Is there a gap in a qutrit chain with the moves 01 ↔ 10 and 02 ↔ 20?

Each site of an infinite chain has the states |0⟩, |1⟩, |2⟩, and H = Σhᵢ, where hᵢ acts on 2 consecutive sites as P₁ + P₂ + P₃, with orthogonal projectors on
P₁: 2|01⟩ − |10⟩
P₂: 3|02⟩ − |20⟩
P₃: the span of |12⟩, |22⟩
Bound Δ, the infimum of the positive spectrum over all finite defects and domain walls between zero-energy states.

All bounds are rounded outwards (lower ones down, upper ones up). The percentage after “at least” comes from the printed bounds, and is rounded down.

The moves conserve the counts N(1) and N(2). Up to period 3, the repeating patterns on which no term acts are 0 and 1.

Upper bounds. H maps a finite defect in such patterns only to other shapes and positions of it, and any positive level among these is at least Δ (z is the Bloch phase per step, tried at ±1). A search of hundreds of defects for low levels gave these examples:
- …000 2 000… only hops, in steps of 1. On it 10H = 10 − 3z − 3z⁻¹. At z = 1 this is 2/5.
- …000 1 000… only hops, in steps of 1. On it 5H = 5 − 2z − 2z⁻¹. At z = 1 this is 1/5.

On 3 sites, h₁+h₂ splits the strings on which it acts into connected classes:
001 010 100 (and 1 more with this spectrum): [[4,−2,0], [−2,5,−2], [0,−2,1]]/5, eigenvalues 0, 3/5, 7/5
002 020 200: [[9,−3,0], [−3,10,−3], [0,−3,1]]/10, eigenvalues 0, 7/10, 13/10
012 102 120: [[18,−4,0], [−4,11,−3], [0,−3,11]]/10, characteristic polynomial (x − 2)(25x² − 50x + 23), eigenvalues (5 − √2)/5, (5 + √2)/5, 2
021 201 210: [[9,−3,0], [−3,9,−4], [0,−4,2]]/10, characteristic polynomial x(25x² − 50x + 23), eigenvalues 0, (5 − √2)/5, (5 + √2)/5
022 202 220: [[19,−3,0], [−3,10,−3], [0,−3,11]]/10, eigenvalues 7/10, 13/10, 2
112 (and 3 more with this spectrum): 1
122 (and 1 more with this spectrum): 2

Lower bounds. Let εₘ be the least nonzero level of m consecutive terms with open ends. Terms more than 1 apart commute, so their products are ≥ 0, and ‖h‖ ≤ 1. Squaring the block and adding its translates, as Knabe did, then gives Δ ≥ (mεₘ − 1)/(m − 1). A semidefinite program also finds a γ for which H² − γH splits into positive m-term pieces and positive distant products, so Δ ≥ γ.
m | largest matrix | εₘ ≥ | in the class of | Knabe | unknowns in the program | γ | seconds
2 | 3 | 3/5 | 001 | 1/5 | 4 | 0.200000 | 0.03
3 | 6 | 0.4343 | 0001 | 0.151 | – | not run | 0.01
4 | 10 | 0.3527 | 00001 | 0.136 | – | not run | 0.04
5 | 20 | 0.3071 | 000001 | 0.133 | – | not run | 0.09
6 | 35 | 0.2792 | 0000001 | 0.135 | – | not run | 0.2
7 | 70 | 0.2608 | 00000001 | 0.1376 | – | not run | 0.6

A short certificate, checked exactly, is M = {h₁,h₂} + ΣᵢΣ_P aᵢ(P) Pᵢ ≥ 0, where h = ΣP:
projector | a₁, a₂ | 1 − Σa
P₁ | 2/5, 2/5 | 1/5
P₂, P₃ | 1/2, 3/10 | 1/5
The anticommutators have total weight 1 at distance 1, as in H², and farther terms commute and have products ≥ 0. So the translates of M add up to at most H² − (1/5)H, and Δ ≥ 1/5. On each class of connected states on which a term acts, M is
001 010 100 (and 1 more with this spectrum): [[8,−12,4], [−12,18,−6], [4,−6,2]]/25, eigenvalues 0 (×2), 28/25
002 020 200: [[27,−36,9], [−36,66,−18], [9,−18,5]]/100, characteristic polynomial x(5000x² − 4900x + 273), eigenvalues 0, 0.0593, 0.921
012 102 120: [[222,−92,12], [−92,71,−45], [12,−45,73]]/100, eigenvalues 0.0720, 0.886, 2.70
021 201 210: [[45,−39,12], [−39,53,−20], [12,−20,8]]/100, characteristic polynomial x(1250x² − 1325x + 138), eigenvalues 0, 0.117, 0.943
022 202 220: [[255,−72,9], [−72,50,−42], [9,−42,73]]/100, characteristic polynomial (5x − 14)(5000x² − 4900x + 273), eigenvalues 0.0593, 0.921, 14/5
112 (and 1 more with this spectrum): 3/10
121 (and 1 more with this spectrum): 1/2
122 (and 1 more with this spectrum): 14/5

The certificate meets the last defect's level, so Δ = 1/5 exactly. The level ε₇ exceeds Δ by at least 30%.